H₄³⁺ as two crossed pairs: a lower bound from the local energy, built term by term

An electron moves around these fixed nuclei, with positions (x, y, z) in bohr:
  1: charge 1 at (0.8, 0, 0.96)
  2: charge 1 at (0, 0.8, −0.96)
  3: charge 1 at (0, −0.8, −0.96)
  4: charge 1 at (−0.8, 0, 0.96)
E is the ground-state energy. In atomic units, without the constant repulsion between the nuclei, H = −∇²/2 + V, where V is the sum over the nuclei of −(charge)/(distance from the nucleus). Write Δ for ∇².
A variational calculation with many Gaussians gives E ≈ −2.3342 (computed). The task is to prove a lower bound without a basis set.

Terms that are alike share a coefficient, and are written as sums:
  Σ is over all the nuclei
  Σ_K is over the pairs (1, 4) and (2, 3), 1.6 apart
  Σ_L is over the pairs (1, 2), (1, 3), (2, 4) and (3, 4), 2.2 apart
  Σ_T is over the triples (1, 2, 3), (2, 1, 4), (3, 1, 4) and (4, 2, 3)
Inside a sum, a, b and d are the electron's distances from the first, second and third nucleus. So |∇a| = 1 and Δa = 2/a, and c = ∇a·∇b is the cosine of the angle between the directions to the two nuclei. Also r² = x² + y² + z².

The local energy of φ = exp(−S) is
  W = Hφ/φ = V + ΔS/2 − |∇S|²/2.
For any state ψ, integration by parts gives ⟨ψ|H − W|ψ⟩ = ∫|∇ψ − ψ∇φ/φ|²/2 ≥ 0, so E ≥ inf W (Barta's inequality). Here S must be finite inside the region. It may have cusps, but no kink across a surface, which would add a delta function to W. W is concave in the coefficients of S, so optimizing them is a convex problem with one constraint for each configuration, and only a few constraints are active. Adding a multiple of f to S changes W at the rate Δf/2 − ∇S·∇f. It can raise the best bound by at most its coefficient times the sum of these rates, weighted by the active constraints' Lagrange multipliers. Limits are for ε → 0⁺. Where W diverges, the constraint is that its leading coefficient is not negative, and the rates are those of that coefficient. The rates use the printed coefficients. Multipliers and optimized values are only computed. The multipliers add up to 1, apart from those where W diverges, and negligible ones are left out. “Proved” means that W ≥ the bound was verified for all configurations by interval arithmetic on boxes, with 1/r as a coordinate far away, and with each pole bounded through its coefficient. Proved bounds are rounded down, and the gaps and their percentages come from the bounds and E as printed.

Start with S = α Σ(a), a product of orbitals on all the nuclei. W's poles at the nuclei must not be negative, so α ≥ 1. But far away all the ∇a are parallel, so |∇S|² tends to at least 16, and the best bound is only −8. S needs each cusp only near its own nucleus.

Each new term comes from a scan of simple ones, with additive constants sized from the variational calculation. Every candidate in turn is added, with all the coefficients roughly optimized, and one is picked by how close its bound comes to the computed E, with a penalty for a long formula. The other candidates shown are sampled afterwards, favouring those that gain, but leaving out any that beat it or nearly tie. Pairs of the candidates shown are tried too, though some may be skipped. A pair is kept only if it looks clearly better than those tried that include the term picked and have no tiny coefficient. The search also tries dropping a term that it added earlier, or changing any additive constant in it. These tries are reported only when they are adopted.

Round 1. About 80 candidates are tried for a term βf, including these:
  f = ln(Σ(a)), for which, with m for the sum, ∇m = Σ((1)∇a), Δm = Σ(2/a) and Δf = Δm/m − |∇m|²/m².
  f = Σ_K(1/(a + b)), Δf = Σ_K(−2/(a(a + b)²) − 2/(b(a + b)²) + 4(1 + c)/(a + b)³).
  f = ln(Σ(exp(−0.8a))), for which, with m for the sum, ∇m = Σ((−0.8 exp(−0.8a))∇a), Δm = Σ((0.64 − 1.6/a) exp(−0.8a)) and Δf = Δm/m − |∇m|²/m².
  f = 1/Σ(1/(5 + a)), for which, with m for the sum, ∇m = Σ((−1/(5 + a)²)∇a), Δm = Σ(2/(5 + a)³ − 2/(a(5 + a)²)) and Δf = 2|∇m|²/m³ − Δm/m².
  f = Σ_K((a − b)²/(a + b)²), Δf = Σ_K(4(a − b)/(a(a + b)²) − 4(a − b)/(b(a + b)²) + 4(1 − c)/(a + b)² − 4(a − b)²/(a(a + b)³) − 4(a − b)²/(b(a + b)³) + 12(1 + c)(a − b)²/(a + b)⁴).
With all the coefficients optimized again:
  f | best β | bound
  ln(Σ(a)) | 1.4 | −6.28
  Σ_K(1/(a + b)) | −2.8 | −5.20
  ln(Σ(exp(−0.8a))) | −2.1 | −2.39
  1/Σ(1/(5 + a)) | 17 | −2.48
  Σ_K((a − b)²/(a + b)²) | −0.55 | −3.34
Keep ln(Σ(exp(−0.8a))), so that S = α Σ(a) + β ln(Σ(exp(−0.8a))).
With β = −2.1 and α = 0.043, E ≥ −2.395 is proved, which leaves a gap of 0.061 to the computed E.
At the optimum, the active constraints are:
  (1) (0, 0, 0), 1.2 from nuclei 1, 2, 3 and 4: multiplier 0.51
  (2) (1.15, 0, 1.37), 0.54 from nucleus 1: multiplier 0.49

Round 2. About 80 candidates are tried for a term γf, including these:
  f = ln(3 + r²), Δf = 6/(3 + r²) − 4r²/(3 + r²)².
  f = Σ_T(abd/(a + b + d)²).
  f = Σ_L(ab/(a + b)), Δf = Σ_L(2a/(b(a + b)) + 2b/(a(a + b)) + 2c/(a + b) − 2a(2 + c)/(a + b)² − 2b(2 + c)/(a + b)² + 4ab(1 + c)/(a + b)³).
  f = Σ(√(1 + a²)), Δf = Σ(3/√(1 + a²) − a²/((1 + a²)√(1 + a²))).
  f = z²/(1 + r²)², Δf = 2/(1 + r²)² − 28z²/(1 + r²)³ + 24r²z²/(1 + r²)⁴.
  f = 1/(0.3 + r²), Δf = 8r²/(0.3 + r²)³ − 6/(0.3 + r²)².
  f = ln(Σ(a)).
With all the coefficients optimized again:
  f | rates at (1), (2) | weighted sum | best γ | bound
  ln(3 + r²) | 1, −0.69 | 0.17 | 0.064 | −2.387
  Σ_T(abd/(a + b + d)²) | −0.12, −0.25 | −0.18 | −0.20 | −2.377
  Σ_L(ab/(a + b)) | 0.33, −1.4 | −0.52 | −0.047 | −2.383
  Σ(√(1 + a²)) | 3.0, −2.7 | 0.21 | 0.12 | −2.369
  z²/(1 + r²)² | 1, 0.055 | 0.54 | 0.0096 | −2.389
  1/(0.3 + r²) | −33, 0.56 | −17 | −0.00043 | −2.388
  ln(Σ(a)) | 0.64, −0.52 | 0.072 | 0.044 | −2.391
Keep Σ(√(1 + a²)), so that S = α Σ(a) + β ln(Σ(exp(−0.8a))) + γ Σ(√(1 + a²)).
With γ = 0.12, β = −2.161 and α = −0.068, E ≥ −2.37 is proved, which leaves a gap of 0.036.
At the optimum, the active constraints are:
  (1) (0, 1.1, 1), 1.4 from nuclei 1 and 4: multiplier 0.56
  (2) (0, 0, 0), 1.2 from nuclei 1, 2, 3 and 4: multiplier 0.31
  (3) (0.94, 0, 1.12), 0.21 from nucleus 1: multiplier 0.13

Round 3. About 70 candidates are tried for a term δf, including these:
  f = Σ_L(ln(3 + ab)), Δf = Σ_L(2a/(b(3 + ab)) + 2b/(a(3 + ab)) + 2c/(3 + ab) − a²/(3 + ab)² − b²/(3 + ab)² − 2abc/(3 + ab)²).
  f = Σ_K(1/(3 + ab)), Δf = Σ_K(−2a/(b(3 + ab)²) − 2b/(a(3 + ab)²) − 2c/(3 + ab)² + 2a²/(3 + ab)³ + 2b²/(3 + ab)³ + 4abc/(3 + ab)³).
  f = x²y²/(1 + r²)³, Δf = 2x²/(1 + r²)³ + 2y²/(1 + r²)³ − 66x²y²/(1 + r²)⁴ + 48r²x²y²/(1 + r²)⁵.
  f = Σ_K(1/(1 + ab)), Δf = Σ_K(−2a/(b(1 + ab)²) − 2b/(a(1 + ab)²) − 2c/(1 + ab)² + 2a²/(1 + ab)³ + 2b²/(1 + ab)³ + 4abc/(1 + ab)³).
  f = ln(Σ(exp(−2a))), for which, with m for the sum, ∇m = Σ((−2 exp(−2a))∇a), Δm = Σ((4 − 4/a) exp(−2a)) and Δf = Δm/m − |∇m|²/m².
  f = Σ_K((a − b)²/(a + b)²).
With all the coefficients optimized again:
  f | rates at (1), (2), (3) | weighted sum | best δ | bound
  Σ_L(ln(3 + ab)) | −1.19, 1.11, 2.90 | 0.055 | no gain (meaning under about 1% of what is left to gain)
  Σ_K(1/(3 + ab)) | 0.12, −0.13, −0.34 | −0.017 | −0.37 | −2.366
  x²y²/(1 + r²)³ | 0.037, 0, 0.029 | 0.024 | 0.16 | −2.367
  Σ_K(1/(1 + ab)) | 0.382, −0.226, −1.56 | −0.059 | −0.13 | −2.367
  ln(Σ(exp(−2a))) | 1.5, 0.40, −5.5 | 0.25 | 0.059 | −2.361
  Σ_K((a − b)²/(a + b)²) | 0.19, 0.52, −2.6 | −0.070 | no gain
Keep ln(Σ(exp(−2a))), so that S = α Σ(a) + β ln(Σ(exp(−0.8a))) + γ Σ(√(1 + a²)) + δ ln(Σ(exp(−2a))).
With δ = 0.06, γ = 0.13, β = −2.48 and α = −0.114, E ≥ −2.363 is proved, which leaves a gap of 0.029.

Round 4. About 70 candidates are tried for a term ηf, including these:
  f = z²/√(1 + r²), Δf = −7z²/((1 + r²)√(1 + r²)) + 3r²z²/((1 + r²)²√(1 + r²)) + 2/√(1 + r²).
  f = 1/(1 + r²), Δf = 8r²/(1 + r²)³ − 6/(1 + r²)².
  f = Σ_K(ln(1 + (a − b)²)), Δf = Σ_K(4(a − b)/(a(1 + (a − b)²)) − 4(a − b)/(b(1 + (a − b)²)) + 4(1 − c)/(1 + (a − b)²) + 8(a − b)²(c − 1)/(1 + (a − b)²)²).
  f = ln(Σ(1/(0.5 + a²))), for which, with m for the sum, ∇m = Σ((−2a/(0.5 + a²)²)∇a), Δm = Σ(8a²/(0.5 + a²)³ − 6/(0.5 + a²)²) and Δf = Δm/m − |∇m|²/m².
  f = Σ_K((a − b)²), Δf = Σ_K(12 − 4a/b − 4b/a − 4c).
  f = Σ_K(ln(0.3 + (a − b)²)), Δf = Σ_K(4(a − b)/(a(0.3 + (a − b)²)) − 4(a − b)/(b(0.3 + (a − b)²)) + 4(1 − c)/(0.3 + (a − b)²) + 8(a − b)²(c − 1)/(0.3 + (a − b)²)²).
With all the coefficients optimized again:
  f | best η | bound
  z²/√(1 + r²) | 0.0068 | −2.3609
  1/(1 + r²) | −0.0097 | −2.3570
  Σ_K(ln(1 + (a − b)²)) | 0.0057 | −2.3600
  ln(Σ(1/(0.5 + a²))) | 0.017 | −2.3580
  Σ_K((a − b)²) | no gain
  Σ_K(ln(0.3 + (a − b)²)) | 0.0014 | −2.3592
Keep 1/(1 + r²), so that S = α Σ(a) + β ln(Σ(exp(−0.8a))) + γ Σ(√(1 + a²)) + δ ln(Σ(exp(−2a))) + η/(1 + r²).
With η = −0.01, δ = 0.05, γ = 0.14, β = −2.47 and α = −0.1276, E ≥ −2.358 is proved, which leaves a gap of 0.024.

Round 5. Try other constants in the term Σ(√(1 + a²)), written as Σ(√(k + a²)):
  k = 0.5: −2.3650
  k = 3: −2.3534
  k = 5: −2.3586
Keep k = 3, so that S = α Σ(a) + β ln(Σ(exp(−0.8a))) + γ Σ(√(3 + a²)) + δ ln(Σ(exp(−2a))) + η/(1 + r²).
With η = −0.03, δ = 0.04, γ = 0.16, β = −2.445 and α = −0.121, E ≥ −2.3542 is proved, which leaves a gap of 0.020.
At the optimum, the active constraints are:
  (1) (0.45, 0.27, −0.65), 0.76 from nucleus 2: multiplier 0.6
  (2) (1, 0.3, 1.23), 0.45 from nucleus 1: multiplier 0.25
  (3) (0, 2.1, −1.6), 1.4 from nucleus 2: multiplier 0.15

Round 6. About 60 candidates are tried for a term ζf, including these:
  f = z²/(1 + r²)².
  f = Σ_K(1/(a² + b²)), Δf = Σ_K(−12/(a² + b²)² + 8a²/(a² + b²)³ + 8b²/(a² + b²)³ + 16abc/(a² + b²)³).
  f = Σ_L(ab/(0.3 + a + b)), Δf = Σ_L(2a/(b(0.3 + a + b)) + 2b/(a(0.3 + a + b)) + 2c/(0.3 + a + b) − 2a(2 + c)/(0.3 + a + b)² − 2b(2 + c)/(0.3 + a + b)² + 4ab(1 + c)/(0.3 + a + b)³).
  f = x²y²/(1 + r²)³.
  f = Σ_K(1/(1 + ab)).
  f = Σ_L(ln(0.3 + (a − b)²)), Δf = Σ_L(4(a − b)/(a(0.3 + (a − b)²)) − 4(a − b)/(b(0.3 + (a − b)²)) + 4(1 − c)/(0.3 + (a − b)²) + 8(a − b)²(c − 1)/(0.3 + (a − b)²)²).
  f = Σ_T(ln(a² + b² + d²)).
With all the coefficients optimized again:
  f | rates at (1), (2), (3) | weighted sum | best ζ | bound
  z²/(1 + r²)² | −0.36, 0.030, 0.049 | −0.20 | −0.031 | −2.3490
  Σ_K(1/(a² + b²)) | −0.42, 0.48, 0.19 | −0.10 | −0.011 | −2.3527
  Σ_L(ab/(0.3 + a + b)) | 0.70, −0.39, −2.9 | −0.11 | −0.028 | −2.3522
  x²y²/(1 + r²)³ | 0.0091, 0.0094, 0.0087 | 0.0091 | 0.10 | −2.3528
  Σ_K(1/(1 + ab)) | −0.12, 0.43, 0.37 | 0.091 | 0.014 | −2.3525
  Σ_L(ln(0.3 + (a − b)²)) | −5.3, −4.5, 0.021 | −4.3 | −0.00067 | −2.3508
  Σ_T(ln(a² + b² + d²)) | 2.8, −3.1, −4.0 | 0.31 | 0.019 | −2.3482
Keep Σ_T(ln(a² + b² + d²)), so that S = α Σ(a) + β ln(Σ(exp(−0.8a))) + γ Σ(√(3 + a²)) + δ ln(Σ(exp(−2a))) + η/(1 + r²) + ζ Σ_T(ln(a² + b² + d²)).
With ζ = 0.02, η = 0.002, δ = 0.025, γ = 0.18, β = −2.442 and α = −0.159, E ≥ −2.3486 is proved, which leaves a gap of 0.014.
At the optimum, the active constraints are:
  (1) (0.59, 0.42, −0.87), 0.71 from nucleus 2: multiplier 0.41
  (2) (0.65, 1.26, 1.26), 1.3 from nucleus 1: multiplier 0.32
  (3) (0, 0.08, −0.58), 0.81 from nucleus 2: multiplier 0.2
  (4) (0.81, 0, 1.17), 0.21 from nucleus 1: multiplier 0.07

Round 7. The term 1/(1 + r²) now adds little, as the others alone can reach −2.3482.
Drop it, so that S = α Σ(a) + β ln(Σ(exp(−0.8a))) + γ Σ(√(3 + a²)) + δ ln(Σ(exp(−2a))) + ζ Σ_T(ln(a² + b² + d²)).
With ζ = 0.018, δ = 0.027, γ = 0.18, β = −2.446 and α = −0.1568, E ≥ −2.3484 is proved, which leaves a gap of 0.014.
At the optimum, the active constraints are:
  (1) (0.42, 0.59, 0.87), 0.71 from nucleus 1: multiplier 0.41
  (2) (1.3, 0.7, −1.3), 1.3 from nucleus 2: multiplier 0.32
  (3) (0, 0.1, −0.6), 0.79 from nucleus 2: multiplier 0.2
  (4) (0.82, 0, 1.17), 0.21 from nucleus 1: multiplier 0.07

Round 8. About 55 candidates are tried for a term ηf, including these:
  f = z²/√(0.3 + r²), Δf = −7z²/((0.3 + r²)√(0.3 + r²)) + 3r²z²/((0.3 + r²)²√(0.3 + r²)) + 2/√(0.3 + r²).
  f = z²/√(1 + r²).
  f = Σ_L((a − b)²/(a + b)²), Δf = Σ_L(4(a − b)/(a(a + b)²) − 4(a − b)/(b(a + b)²) + 4(1 − c)/(a + b)² − 4(a − b)²/(a(a + b)³) − 4(a − b)²/(b(a + b)³) + 12(1 + c)(a − b)²/(a + b)⁴).
  f = Σ_L(1/(a² + b²)), Δf = Σ_L(−12/(a² + b²)² + 8a²/(a² + b²)³ + 8b²/(a² + b²)³ + 16abc/(a² + b²)³).
  f = Σ_K(ln(a + b)), Δf = Σ_K(2/(a(a + b)) + 2/(b(a + b)) − 2(1 + c)/(a + b)²).
  f = Σ_L(ln(a² + b²)), Δf = Σ_L(12/(a² + b²) − 4a²/(a² + b²)² − 4b²/(a² + b²)² − 8abc/(a² + b²)²).
With all the coefficients optimized again:
  f | rates at (1), (2), (3), (4) | weighted sum | best η | bound
  z²/√(0.3 + r²) | −0.25, −0.33, −0.63, −1.5 | −0.44 | −0.0070 | −2.3463
  z²/√(1 + r²) | −0.16, −0.36, 0.075, −1.4 | −0.26 | −0.0082 | −2.3469
  Σ_L((a − b)²/(a + b)²) | 0.314, 0.443, 0.490, −5.47 | −0.014 | no gain
  Σ_L(1/(a² + b²)) | 0.18, 0.44, −0.79, 0.61 | 0.099 | 0.049 | −2.3454
  Σ_K(ln(a + b)) | 0.11, −1.0, 1.4, 0.83 | 0.063 | 0.023 | −2.3476
  Σ_L(ln(a² + b²)) | 0.26, −3.4, 4.5, −2.8 | −0.28 | −0.030 | −2.3451
Keep Σ_L(ln(a² + b²)), so that S = α Σ(a) + β ln(Σ(exp(−0.8a))) + γ Σ(√(3 + a²)) + δ ln(Σ(exp(−2a))) + ζ Σ_T(ln(a² + b² + d²)) + η Σ_L(ln(a² + b²)).
With η = −0.03, ζ = 0.044, δ = 0.024, γ = 0.18, β = −2.42 and α = −0.1502, E ≥ −2.3455 is proved, which leaves a gap of 0.011.
At the optimum, the active constraints are:
  (1) (0.62, 0.39, −0.64), 0.81 from nucleus 2: multiplier 0.72
  (2) (1.4, 1.1, −1.5), 1.5 from nucleus 2: multiplier 0.2
  (3) (0, 0.9, −1.12), 0.19 from nucleus 2: multiplier 0.08

Round 9. About 55 candidates are tried for a term κf, including these:
  f = Σ_K(1/(a² + b²)).
  f = Σ_K(ln(a + b)).
  f = Σ_L(ln(0.3 + ab)), Δf = Σ_L(2a/(b(0.3 + ab)) + 2b/(a(0.3 + ab)) + 2c/(0.3 + ab) − a²/(0.3 + ab)² − b²/(0.3 + ab)² − 2abc/(0.3 + ab)²).
  f = Σ_K(ab/(a + b)), Δf = Σ_K(2a/(b(a + b)) + 2b/(a(a + b)) + 2c/(a + b) − 2a(2 + c)/(a + b)² − 2b(2 + c)/(a + b)² + 4ab(1 + c)/(a + b)³).
  f = Σ_L((a − b)²/(a + b)²).
  f = Σ_L(1/(3 + ab)), Δf = Σ_L(−2a/(b(3 + ab)²) − 2b/(a(3 + ab)²) − 2c/(3 + ab)² + 2a²/(3 + ab)³ + 2b²/(3 + ab)³ + 4abc/(3 + ab)³).
  f = ln(Σ(1/(2 + a)⁴)), for which, with m for the sum, ∇m = Σ((−4/(2 + a)⁵)∇a), Δm = Σ(20/(2 + a)⁶ − 8/(a(2 + a)⁵)) and Δf = Δm/m − |∇m|²/m².
With all the coefficients optimized again:
  f | rates at (1), (2), (3) | weighted sum | best κ | bound
  Σ_K(1/(a² + b²)) | 0.11, 0.25, 0.47 | 0.17 | 0.011 | −2.3435
  Σ_K(ln(a + b)) | 0.16, −1.1, 0.68 | −0.050 | −0.039 | −2.3441
  Σ_L(ln(0.3 + ab)) | 0.0730, −4.22, 11.9 | 0.16 | no gain
  Σ_K(ab/(a + b)) | 0.130, −1.16, 2.06 | 0.026 | 0.026 | −2.3449
  Σ_L((a − b)²/(a + b)²) | 0.69, 0.38, −6.5 | 0.053 | no gain
  Σ_L(1/(3 + ab)) | −0.018, 0.36, −1.1 | −0.029 | −0.11 | −2.3432
  ln(Σ(1/(2 + a)⁴)) | 0.127, 1.25, −4.77 | −0.040 | −0.059 | −2.3439
Keep Σ_L(1/(3 + ab)), so that S = α Σ(a) + β ln(Σ(exp(−0.8a))) + γ Σ(√(3 + a²)) + δ ln(Σ(exp(−2a))) + ζ Σ_T(ln(a² + b² + d²)) + η Σ_L(ln(a² + b²)) + κ Σ_L(1/(3 + ab)).
With κ = −0.1, η = −0.034, ζ = 0.052, δ = 0.01, γ = 0.226, β = −2.358 and α = −0.1918, E ≥ −2.3434 is proved, which leaves a gap of 0.0092.

In all, S = −0.1918 Σ(a) − 2.358 ln(Σ(exp(−0.8a))) + 0.226 Σ(√(3 + a²)) + 0.01 ln(Σ(exp(−2a))) + 0.052 Σ_T(ln(a² + b² + d²)) − 0.034 Σ_L(ln(a² + b²)) − 0.1 Σ_L(1/(3 + ab))
gives E ≥ −2.3434. The gap is 0.39% of the binding energy, −E.